Quantum Max Cut on a triangle-free graph with 6 vertices and 6 edges, with weights

On 6 qubits, hᵢⱼ = (1 − SWAPᵢⱼ)/2 projects on a singlet. Bound the top eigenvalue λ of Σ w hᵢⱼ over the 6 edges:
w = 3 on 4–5
w = 2 on 1–2
w = 1 on 2–3, 2–6, 3–4, 5–6

Bounds are rounded outwards (lower ones down, upper ones up). Percentages come from the printed bounds, and the share of λ that the matching achieves is rounded down.

Any state's score bounds λ from below. A maximum cut, {1,3,5,6} | {2,4}, misses 5–6, and scores 8/2 as a product state. Singlets on the matching 1–2, 4–5 leave 1/4 on the other edges, and score 5 + 4/4 = 6.

From above, a star of d edges has Σh ≤ (d+1)/2, so the positive parts of 2⟨h⟩ − 1 form a fractional matching. Its dual, yᵢ + yⱼ ≥ w with y = 2 on {5} and 1 on {1,2,4} (0 elsewhere), gives λ ≤ (9 + 5)/2 = 7.

Squares of Hermitian operators are nonnegative, and expand by h² = h and {hᵢⱼ, hᵢₖ} = (hᵢⱼ + hᵢₖ − hⱼₖ)/2. Images are under (3 6)(4 5).
  (3 − 2h₁₂ − (h₂₃ + h₂₆))² = 9 − 6h₁₂ − 3.5(h₂₃ + h₂₆) − (h₁₃ + h₁₆) − 0.5h₃₆, weight 2
  (10 − 8h₁₂ − 3(h₂₃ + h₂₆))² = 100 − 72h₁₂ − 34.5(h₂₃ + h₂₆) − 12(h₁₃ + h₁₆) − 4.5h₃₆, weight 1
  (9 − 4h₃₄ − 7h₄₅)² = 81 − 42h₃₄ − 63h₄₅ − 14h₃₅, weight 1, 2 images
The weighted sum is ≥ 0, with constant 2×9 + 100 + 2×81 = 280. Dropping non-edges, each coefficient of −h should reach 42w:
  1–2: 2×6 + 72 = 84
  2–3, 2–6: 2×3.5 + 34.5 = 41.5, short by 0.5 each
  3–4, 5–6: 42
  4–5: 2×63 = 126
Since h ≤ 1, λ ≤ (280 + 1)/42 < 6.6905.

Diagonalization certifies 6.35161 ≤ λ ≤ 6.35162. Measured from the lower end, the stars are 10% off and these squares 5.3%. At level k of a hierarchy, a semidefinite program finds the best sum of squares of degree-k polynomials in Paulis or swaps:
  Pauli level 1 (9 moments): λ ≤ 8.1806, 29% off
  swap level 1 (34 moments): λ ≤ 6.3888, 0.59% off
  Pauli level 2 (34 moments): λ ≤ 6.3550, 0.053% off
  swap level 2 (43 moments, 0.1 s): λ ≤ 6.35162, <0.001% off

Uncertified ⟨h⟩ at swap level 1 (in brackets, the top eigenstate), for one edge of each symmetry class: 0.89 (0.87) on 1–2, 0.47 (0.52) on 2–3, 0.43 (0.32) on 3–4, 0.93 (0.98) on 4–5.

Total spin 3 scores 0. For each lower total spin S, the top eigenvalue, and its bound from swap level 1 with ⟨hS²⟩ = S(S+1)⟨h⟩ imposed:
  S = 2, irrep [5,1], dimension 6 − 1 = 5: x/2 ≈ 3.596, where x² − 9x + 13 = 0; bound 3.597
  S = 1, irrep [4,2], dimension 15 − 6 = 9: x/2 ≈ 6.352, where x⁴ − 29x³ + 284x² − 1071x + 1183 = 0; bound 6.353
  S = 0, irrep [3,3], dimension 20 − 15 = 5: x/2 ≈ 6.337, where x³ − 24x² + 171x − 348 = 0; bound 6.338
Only S = 1 has a bound reaching λ.

By the printed squares alone, the matching achieves 6/6.6905 ≥ 89.6% of λ.